Smearing bounds for an electron gas in four bands

Point charges Z fill space on a rigid background of charge density −3/(4πr_s³), with Coulomb forces, in Hartree units. We bound the ground-state energy per particle, ε, at r_s = 0.5, 0.8, 10 and 60.

Species | Fixed share | Z | Principal masses | Statistics
A | 0.1 | 1 | 1, 1, 20 | Fermi, two flavours
B | 0.3 | 1 | 3 | Fermi, four flavours
C | 0.5 | 1 | 4, 4, 20 | Fermi, two flavours
D | 0.1 | 1 | 5 | Fermi, six flavours

Bounds are rounded outwards (lower ones down, upper ones up) unless marked ≈, and each species' trial energy is rounded up. Gaps come from the printed numbers.

Following Lieb and Narnhofer, smear each charge over a radius R, with a share Q(y) of it within yR. By Newton's theorem that lowers the repulsion, and with the self-energies Z²α/R added the electrostatic energy is positive. Here α = (1 + ∫₀¹Q²/y² dy)/2. The background costs ZβR²/(2r_s³) more, with β = ∫₀¹y² dQ. The best R = r_s∛(Zα/β) bounds the potential energy by −cZ^(5/3)/r_s, where c = (3/2)∛(α²β).

(a) The density ∝ (1 + y)(1 − y⁶) has Q = (60/67)y³ + (45/67)y⁴ − (20/67)y⁹ − (18/67)y¹⁰, so Q²/y² = (3600/4489)y⁴ + (5400/4489)y⁵ + (2025/4489)y⁶ − (2400/4489)y¹⁰ − (3960/4489)y¹¹ − (1620/4489)y¹² + (400/4489)y¹⁶ + (720/4489)y¹⁷ + (324/4489)y¹⁸. Then 2α = 1 + 720/4489 + 900/4489 + 2025/31423 − 2400/49379 − 330/4489 − 1620/58357 + 400/76313 + 40/4489 + 324/85291 = 28018450/21662641, and β = 36/67 + 30/67 − 180/737 − 15/67 = 381/737. So ∛(α/β) = 1.077 and c ≤ 0.9003.

(b) The density ∝ (1 + 3y³)/y has Q = (5/11)y² + (6/11)y⁵, so Q²/y² = (25/121)y² + (60/121)y⁵ + (36/121)y⁸. Then 2α = 1 + 25/363 + 10/121 + 4/121 = 430/363, and β = 5/22 + 30/77 = 95/154. So ∛(α/β) = 0.9865 and c ≤ 0.9006.

(c) The density ∝ y²(1 + 2y²)(1 − y) has Q = (84/29)y⁵ − (70/29)y⁶ + (120/29)y⁷ − (105/29)y⁸, so Q²/y² = (7056/841)y⁸ − (11760/841)y⁹ + (25060/841)y¹⁰ − (34440/841)y¹¹ + (29100/841)y¹² − (25200/841)y¹³ + (11025/841)y¹⁴. Then 2α = 1 + 784/841 − 1176/841 + 25060/9251 − 2870/841 + 29100/10933 − 1800/841 + 735/841 = 147382/120263, and β = 60/29 − 105/58 + 280/87 − 84/29 = 101/174. So ∛(α/β) = 1.018 and c ≤ 0.9027.

The uniform ball has α = β = 3/5 and c = 9/10, the best of these. Ideal Fermi seas, with the masses' geometric mean, bound the kinetic energy by (0.1 × 0.087700 + 0.3 × 0.10398 + 0.5 × 0.10177 + 0.1 × 0.022889)/r_s² ≈ 0.093138/r_s². From above, fermions take the best of a Fermi sea, a polarized one and a polarized determinant of Gaussians on a bcc lattice. The species are either mixed but independent, or apart in neutral domains, and the table has each one's energy per particle.

r_s | 0.5 | 0.8 | 10 | 60
ε ≥, (a) | −1.429 | −0.980 | −0.08910 | −0.01498
ε ≥, (b) | −1.429 | −0.981 | −0.08913 | −0.01499
ε ≥, (c) | −1.433 | −0.983 | −0.08934 | −0.01502
ε ≥, uniform balls | −1.428 | −0.980 | −0.08907 | −0.01498
A mixed | −0.005 (sea) | −0.085 (sea) | −0.02920 (crystal) | −0.00608 (crystal)
B mixed | −0.070 (sea) | −0.141 (sea) | −0.04497 (crystal) | −0.00897 (crystal)
C mixed | −0.281 (sea) | −0.289 (polarized) | −0.05674 (crystal) | −0.01087 (crystal)
D mixed | −0.233 (polarized) | −0.224 (crystal) | −0.03485 (crystal) | −0.00647 (crystal)
ε ≤, mixed | −0.185 | −0.217 | −0.04826 | −0.00938
A apart | 0.861 (sea) | 0.157 (sea) | −0.05059 (crystal) | −0.01226 (crystal)
B apart | 0.201 (sea) | −0.092 (sea) | −0.06223 (crystal) | −0.01306 (crystal)
C apart | −0.221 (sea) | −0.289 (sea) | −0.06921 (crystal) | −0.01354 (crystal)
D apart | −0.210 (sea) | −0.231 (sea) | −0.06832 (crystal) | −0.01348 (crystal)
ε ≤, apart | 0.015 | −0.179 | −0.06516 | −0.01326
best gap/(0.9/r_s) | 69% | 68% | 27% | 11%